Bounds on the magnetization curve of the spin-1/2 Heisenberg antiferromagnet on a bond-depleted simple cubic lattice, J = (1, 1/4, 1)

Spins 1/2 sit on an infinite simple cubic lattice with 1/6 of its bonds removed. Its 3D cell has eight sites (A1 to A8), and A3(0,0,−1) is A3 shifted by (0,0,−1) cells. Each cell's 20 bonds form three symmetry classes:
class 1, J₁ = 1: A1–A3, A1–A3(0,0,−1), A2–A5, A2–A5(0,0,−1), A4–A8, A4–A8(0,−1,0), A6–A7, A6–A7(0,1,0) (making chains)
class 2, J₂ = 1/4: A1–A2, A3–A5, A4–A7, A6–A8 (making dimers)
class 3, J₃ = 1: A1–A4, A1–A6(1,−1,0), A2–A7(1,0,0), A2–A8, A3–A7, A3–A8(1,−1,1), A4–A5(−1,0,−1), A5–A6 (making chains)
H = Σ J Sᵢ·Sⱼ − h Σ Sᶻᵢ counts each bond once, with ħ = 1. Bound the ground-state energy per site e at every h ≥ 0, and the field h* at which all spins become polarized.

Decimal bounds and ranges are rounded outwards (lower ends down, upper ends up). Gaps and the trial energy's size come from the rounded bounds.

Let c₁, c₂, c₃ be the mean of ⟨S·S⟩ over each class, and m that of ⟨Sᶻ⟩. Then e = c₁ + (1/8)c₂ + c₃ − hm. A piece with total spin T has Tᶻ ≤ T, so any rising line under its levels, plotted against T, is an operator inequality in Tᶻ. Averaged over the piece's symmetry copies, it holds for these means in any state. S₁, S₂, … are a piece's spins as listed, and a sum of spins shares its letter with its quantum number.

The bond A1–A3 has levels −3/4, 1/4 at T = 0, 1, so c₁ ≥ max[−3/4, 2m − 3/4].
The bond A1–A2 likewise gives c₂ ≥ max[−3/4, 2m − 3/4].
The bond A1–A4 likewise gives c₃ ≥ max[−3/4, 2m − 3/4].
(a) On the four-arm star {A1, A3, A4, A3(0,0,−1), A6(1,−1,0)}, K = S₂+S₃+S₄+S₅ and T = S₁+K give S₁·K = (1/2)T(T+1) − (1/2)K(K+1) − 3/8. Its lowest level for each T is −1, −3/2, 1 at T = 1/2, 3/2, 5/2, and Tᶻ averages to 5m. So
  2c₁ + 2c₃ ≥ max[−3/2, (25/2)m − 21/4].
(b) On the square {A1, A7, A3, A4} (opposite corners first), K = S₁+S₂, L = S₃+S₄ and T = K+L give K·L = (1/2)T(T+1) − (1/2)L(L+1) − (1/2)K(K+1). Its lowest level for each T is −2, −1, 1 at T = 0, 1, 2, and Tᶻ averages to 4m. So
  c₁ + c₂ + 2c₃ ≥ max[−2, 4m − 2, 8m − 3].

Minimizing e under these, with c₁ ≤ 1/4, c₂ ≤ 1/4, c₃ ≤ 1/4 and |m| ≤ 1/2, gives a broken line:
h | optimal c₁, c₂, c₃ | optimal m | e ≥
0 to 1/4 | −1/4, −3/4, −1/2 | 0 | −27/32
1/4 to 3/4 | −1/2, −1/2, −1/4 | 1/8 | −13/16 − (1/8)h
3/4 to 15/4 | −3/8, −1/8, −3/8 | 3/16 | −49/64 − (3/16)h
15/4 to 17/4 | −1/4, −1/4, −1/4 | 1/4 | −17/32 − (1/4)h
above 17/4 | 1/4, 1/4, 1/4 | 1/2 | 17/32 − (1/2)h
As e is concave in h, and its slope is at least −1/2, only the corners need proof, each by a positive combination of the inequalities:
  h = 0: e = (1/8)c₂ + (c₁ + c₃) ≥ −3/32 − 3/4 = −27/32
  h = 1/4: e = (1/8)(c₂ − 2m) + (c₁ + c₃) ≥ −3/32 − 3/4 = −27/32
  h = 3/4: e = (1/8)(c₁ − 2m) + (3/4)(c₁ + c₃) + (1/8)(c₁ + c₂ + 2c₃ − 4m) ≥ −3/32 − 9/16 − 1/4 = −29/32
  h = 15/4: e = (7/8)(c₁ − 2m) + (3/4)(c₃ − 2m) + (1/8)(c₁ + c₂ + 2c₃ − 4m) ≥ −21/32 − 9/16 − 1/4 = −47/32
  h = 17/4: e = (c₁ − 2m) + (1/8)(c₂ − 2m) + (c₃ − 2m) ≥ −3/4 − 3/32 − 3/4 = −51/32

Trial states give upper bounds. In the cone state the spins have azimuth 0° at A1, 180° at A2, 180° at A3, 180° at A4, 0° at A5, 180° at A6, 0° at A7, 0° at A8 in every cell, and one polar angle θ. So e ≤ −(17/32) sin²θ + (17/32) cos²θ − (1/2)h cos θ, which is least at cos θ = (4/17)h, up to 1.
State 1 has A1, A5, A7 and A8 down and the rest up: c₁ = −1/4, c₂ = −1/4, c₃ = −1/4 and m = 0, so e ≤ −17/32.
State 2 has all spins up: c₁ = 1/4, c₂ = 1/4, c₃ = 1/4 and m = 1/2, so e ≤ 17/32 − (1/2)h.

The pieces are added one at a time below. Gaps are relative to 0.531, the size of the trial energy at h = 0. The last column is what the inequalities allow once e is at most the trial energy, before that is rounded.
h | e ≥ from bonds | with (a) | with (b) | e ≤ | gap | m over its saturated value
0 | −1.594 | −0.844 | −0.844 | −0.531 (state 1) | 59% | ≤ 0.50
1 | −1.594 | −0.985 | −0.954 | −0.590 (cone) | 69% | ≤ 0.62
2 | −1.594 | −1.172 | −1.141 | −0.766 (cone) | 71% | ≤ 0.74
3 | −1.594 | −1.360 | −1.329 | −1.060 (cone) | 51% | 0.15 to 0.86
4 | −1.594 | −1.547 | −1.532 | −1.472 (cone) | 11% | 0.34 to 0.98

Above h = 17/4 the lower bound equals the polarized state's energy, so h* ≤ 17/4 = 4.25. The cone is lower than that state up to h = 17/4. So h* = 17/4 exactly.